Four strictly correlated electrons in a row of two model atoms

On a continuous line, the density ρ is a sum of normalized peaks, with weights 0.75 for exp(−2|x|) and 3.25 for exp(−|x − 6|). Pairs at distance d repel with w = exp(−d/2). V is the least mean repulsion of any plan, a joint distribution of the four positions with density ρ.

Bounds on the repulsion are rounded outwards (lower ones down, upper ones up), but the terms of a sum to the nearest. Gaps come from the printed numbers.

Let N(x) be the mean number to the left of x. For falling, convex w, Seidl's plan is optimal (Colombo, De Pascale and Di Marino): draw t uniformly from (0, 1), and put the electrons where N(x) = t, t + 1, t + 2 and t + 3. It keeps the count in every interval as steady as whole numbers allow. Here the electrons' territories meet at x = 4.13, 5.74 and 6.49.

To bound its energy, cut t into K equal slices. Since w is convex, a pair's mean repulsion in a slice is at least w at its mean distance (Jensen), and at most the chord of w there, drawn across all distances that the positions' ranges allow (w at the least, if they are unbounded). For K = 5, with the chords from unrounded positions:
t | ranges of the positions | mean positions | repulsion ≥ | ≤
0 to 0.2 | −∞ to −0.32, 4.13 to 4.72, 5.74 to 5.89, 6.49 to 6.71 | −0.829, 4.451, 5.814, 6.593 | 0.07136 + 0.03610 + 0.02445 + 0.50586 + 0.34267 + 0.67740 ≥ 1.657 | 1.734
0.2 to 0.4 | −0.32 to 0.03, 4.72 to 5.08, 5.89 to 6.02, 6.71 to 7.00 | −0.1272, 4.9111, 5.9521, 6.8456 | 0.0805 + 0.0479 + 0.0306 + 0.5942 + 0.3801 + 0.6397 ≥ 1.773 | 1.789
0.4 to 0.6 | 0.03 to 0.44, 5.08 to 5.35, 6.02 to 6.15, 7.00 to 7.40 | 0.206, 5.224, 6.081, 7.185 | 0.0813 + 0.0530 + 0.0305 + 0.6515 + 0.3751 + 0.5758 ≥ 1.767 | 1.784
0.6 to 0.8 | 0.44 to 2.56, 5.35 to 5.56, 6.15 to 6.30, 7.40 to 8.09 | 1.124, 5.461, 6.224, 7.709 | 0.1143 + 0.0781 + 0.0372 + 0.6828 + 0.3250 + 0.4759 ≥ 1.713 | 1.779
0.8 to 1 | 2.56 to 4.13, 5.56 to 5.74, 6.30 to 6.49, 8.09 to ∞ | 3.536, 5.653, 6.392, 9.095 | 0.3470 + 0.2398 + 0.0621 + 0.6911 + 0.1789 + 0.2589 ≥ 1.777 | 2.225

Averaging over the slices, with the last upper bound standing for V in gap/V:
K | V ≥ | V ≤ | gap/V | time
1 | 1.64 | 4.17 | 144% | 0.01 s
2 | 1.68 | 2.26 | 33% | 0.01 s
5 | 1.7374 | 1.8622 | 7.1% | 0.02 s
20 | 1.7496 | 1.7639 | 0.82% | 0.08 s
100 | 1.75145 | 1.75268 | 0.070% | 0.4 s
500 | 1.751621 | 1.751737 | 0.0066% | 2 s

The dual certificate is the Kantorovich potential u, whose slope at x is the leftward force from the other electrons when one is at x. With u(−∞) = 0, uncertified and from unrounded positions:
x | ρ | N(x) | the others | u′ | u
−1 | 0.10 | 0.052 | 4.3, 5.8, 6.5 | 0.06 | 0.13
0 | 0.75 | 0.379 | 5.1, 6.0, 7.0 | 0.08 | 0.21
1 | 0.11 | 0.710 | 5.5, 6.2, 7.7 | 0.11 | 0.30
2 | 0.043 | 0.773 | 5.5, 6.3, 8.0 | 0.17 | 0.43
3 | 0.083 | 0.830 | 5.6, 6.3, 8.3 | 0.27 | 0.65
4 | 0.22 | 0.970 | 5.7, 6.5, 10.0 | 0.38 | 0.98
5 | 0.60 | 1.348 | 0.0, 6.0, 6.9 | 0.46 | 1.38
6 | 1.6 | 2.375 | 0.0, 5.0, 7.0 | −0.02 | 1.69
7 | 0.60 | 3.402 | 0.0, 5.1, 6.0 | −0.51 | 1.33
8 | 0.22 | 3.780 | 2.2, 5.5, 6.3 | −0.39 | 0.89
9 | 0.081 | 3.919 | 3.7, 5.7, 6.4 | −0.27 | 0.56
10 | 0.030 | 3.970 | 4.0, 5.7, 6.5 | −0.17 | 0.34
11 | 0.011 | 3.989 | 4.1, 5.7, 6.5 | −0.10 | 0.21

Moving the peaks, with their shapes fixed (K = 200):
centres | V ≥ | V ≤
0, 3 | 2.16788 | 2.16865
0, 4.5 | 1.88974 | 1.89030
0, 9 | 1.65437 | 1.65478
0, 12 | 1.63262 | 1.63309